Stability against breakup of charges (−1, −1, +2, −1) of masses (10, 10, 1, 1)

Four point charges move in continuous three-dimensional space, with H = Σ pᵢ²/2mᵢ + Σᵢ<ⱼ qᵢqⱼ/rᵢⱼ and ħ = 1. Particles 1 to 4 have charges −1, −1, +2, −1 and masses 10, 10, 1, 1. E is the bottom of the spectrum, at zero total momentum, with identical particles symmetric in space. Labels such as 13 name groups of particles. Is there a bound state, and by how much?

All bounds are rounded outwards (lower ones down, upper ones up). Percentages come from the printed numbers and, except the first trial function's, are rounded down.

By the HVZ theorem the continuum starts at the lowest breakup into two fragments. A trial energy proves binding only against lower bounds on those. A fragment with no attraction counts as 0, and a pair with attraction −g/r and ν = 1/mᵢ + 1/mⱼ has −g²/(2ν). Triples are bounded below by a verified local energy (Barta) or by their pairs. Upper bounds come from Gaussians or from their own breakups. Rounded outwards:
13, 23: g = 2, ν = 1.1, energy [−1.818182, −1.818181]
34: g = 2, ν = 2, energy −1
123: [−3.017820, −3.002971], at least 65% below its pair 13
134, 234: [−2.237880, −2.233128], at least 22% below its pair 13

The breakups, up to symmetry, are:
fragments | their charges | energy
123 + 4 | 0, −1 | [−3.017820, −3.002971]
134 + 2 | 0, −1 | [−2.237880, −2.233128]
13 + 24 | +1, −2 | [−1.818182, −1.818181]
12 + 34 | −2, +1 | −1
124 + 3 | −3, +2 | 0
The lowest is 123 + 4.

A first trial function is exp(−Σ aᵢⱼrᵢⱼ²), with a₁₃ = a₂₃ = 0.63, a₃₄ = 0.0019 and the rest zero. Its kinetic energy is (3/2)Σaν ≈ (3/2)(2 × 0.63 × 1.1 + 0.0019 × 2) ≈ 2.08. Each ⟨1/r⟩ is √(8/(πΩ)), where Ω is the pair's resistance in a network of conductances aᵢⱼ: Ω₁₂ = 3.175, Ω₁₃ = Ω₂₃ = 1.587, Ω₁₄ = Ω₂₄ = 527.9, Ω₃₄ = 526.3. The potential energy is 0.8956 − 4 × 1.267 + 2 × 0.06945 − 2 × 0.06956 ≈ −4.17. The total, about −2.09, is 31% short of −3.017820.

Sums of such Gaussians, symmetrized and with every aᵢⱼ locally optimized as a random search adds terms, under a growing cap on their widths, give in ball arithmetic the upper bounds U. Margins are relative, and rounded down.
Gaussians | U | margin below −3.017820 | below −3.002971 (no proof) | seconds
1 | −2.6139 | −13.4% | −13.0% | 0.06
3 | −2.9335 | −2.80% | −2.32% | 0.2
8 | −2.9990 | −0.624% | −0.133% | 0.7
20 | −3.002165 | −0.519% | −0.0269% | 1.3
60 | −3.002810 | −0.498% | −0.00537% | 2.8
200 | −3.002902 | −0.495% | −0.00230% | 13

The best U stays 6.9×10⁻⁵ above the fragments' upper bound, with ⟨r₃₄⟩ = 130 in the last trial state. So no binding is found, though these bounds don't exclude it. A separate splitting of H into triples gives E ≥ −3.122, so the binding energy is at most 0.120.